A strict-correlation bound on the ground state of five electrons hopping on 11 sites of a triangular lattice

A finite lattice model has five spin-polarized electrons, at most one per site. Along two unit vectors at 60°, the sites are A (3,0), B (1,1), C (2,1), D (3,1), E (1,2), F (2,2), G (3,2), H (0,3), J (1,3), K (2,3), L (1,4):

     A
  B C D
   E F G
  H J K
     L

The Coulomb pair energy 100/r is rounded to w = 100, 58, 50, 38, 33, 29 at squared distances r² = 1, 3, 4, 7, 9, 12. An attraction −w to H (−140 on the site itself) gives the rounded site energies v = A −33, B −58, C −50, D −38, E −100, F −58, G −38, H −140, J −100, K −50, L −58. With n_i counting the particles on site i, the Hamiltonian is Ĥ = T + Σ v_i n_i + W, where W is the total repulsion and T hops with amplitude −t = −15 along the bonds AC, AD, BC, BE, CD, CE, CF, DF, DG, EF, EH, EJ, FG, FJ, FK, GK, HJ, JK, JL, KL. E₀ is its lowest eigenvalue.

Bounds are rounded outwards (lower ones down, upper ones up). Gaps come from the printed numbers.

The pair energies are
   B   C   D   E   F   G   H   J   K   L
A 58 100 100  50  58  50  33  38  38  29
B    100  50 100  58  38  58  50  38  33
C        100 100 100  58  50  58  50  38
D             58 100 100  38  50  58  38
E                100  50 100 100  58  50
F                    100  58 100 100  58
G                         38  58 100  50
H                            100  50  58
J                                100 100
K                                    100

Upper bounds. Without hopping, the best configuration (list of occupied sites) is ABGHL, with repulsion 58 + 50 + 33 + 29 + 38 + 58 + 33 + 38 + 50 + 58 = 445 and site energy −327, so E₀ ≤ 118. A trial vector from diagonalizing 462 states gives E₀ ≤ 64.50, with ⟨n⟩ = A 0.87, B 0.77, C 0.10, D 0.14, E 0.19, F 0.14, G 0.69, H 0.97, J 0.13, K 0.15, L 0.86 (rounding makes them total 5.01). Gaps are relative to the 53.50 that hopping gains.

Lower bounds. For any potential u, Ĥ = (T + Σ (v_i + u_i) n_i) + (W − Σ u_i n_i). The first part describes free fermions, and is at least the sum of its lowest filled levels, which are rounded down here. The second is classical, and is at least its minimum over the 462 configurations.
1. Take u = 0. The filled levels sum to −155.94 − 120.47 − 100.61 − 81.31 − 60.22 = −518.55. The classical minimum is 445, at ABGHL. So E₀ ≥ −73.55 (gap 258%).
2. Take u = −v, which leaves bare hopping. The filled levels sum to −62.08 − 32.56 − 26.54 − 6.30 − 4.67 = −132.15. The classical minimum is 445 − 327 = 118, at ABGHL. So E₀ ≥ −14.15 (gap 147%).
3. Take the mean field of the trial occupations, Σ_{j≠i} w_ij ⟨n_j⟩, rounded and shifted: u = (0, 30, 159, 126, 161, 153, 30, 19, 167, 129, 8). The filled levels sum to −123.72 − 54.27 − 38.11 − 31.81 − 15.95 = −263.86. The classical minimum is 732 − 742 = −10, at CDEJK. So E₀ ≥ −273.86 (gap 632%).
4. Maximize over u, which is Kohn–Sham theory with the strictly correlated functional, and round: u = (1, 18, 77, 37, 81, 56, 0, 18, 77, 38, 4). The filled levels sum to −127.57 − 75.43 − 59.12 − 50.09 − 38.91 = −351.12. The classical minimum is 508 − 104 = 404, at ABEGL (tied with 9 others). So E₀ ≥ 52.88 (gap 22%).

Before u is rounded, mixtures of the free ground states and of the classical minima share one density, A 0.79, B 0.64, C 0.12, D 0.20, E 0.27, F 0.19, G 0.61, H 0.97, J 0.20, K 0.20, L 0.80 (uncertified; rounding makes them total 4.99). The determinant of the filled levels is itself a trial state, with energy at most 71.4. The gap of 11.62 has two sources: the trial vector lies 3.70 above step 4's sum of levels and 7.92 above its classical minimum. Eight of the vector's likeliest configurations are
configuration | repulsion W | Σu | W − Σu above its minimum | probability
ABGHL | 445 | 41 | 0 | 0.345
AEGHL | 508 | 104 | 0 | 0.098
ABFHL | 501 | 97 | 0 | 0.086
ABHKL | 495 | 79 | 12 | 0.056
ABGHJ | 521 | 114 | 3 | 0.051
ABDHL | 495 | 78 | 13 | 0.035
BDGHL | 501 | 77 | 20 | 0.032
ACGHL | 504 | 100 | 0 | 0.028

Changing the hopping, with u optimized anew and each gap relative to that hopping's gain:
t | E₀ ≥, with u = 0 | E₀ ≥, best u | E₀ ≤ | gap
2 | −13.4 | 116.816 | 117.006 | 19%
5 | −22.7 | 109.95 | 111.53 | 24%
15 | −73.6 | 52.88 | 64.50 | 22%
20 | −107.1 | 16.34 | 31.70 | 18%
50 | −346.6 | −225.20 | −201.49 | 7.4%
200 | −1653.1 | −1523.97 | −1494.63 | 1.8%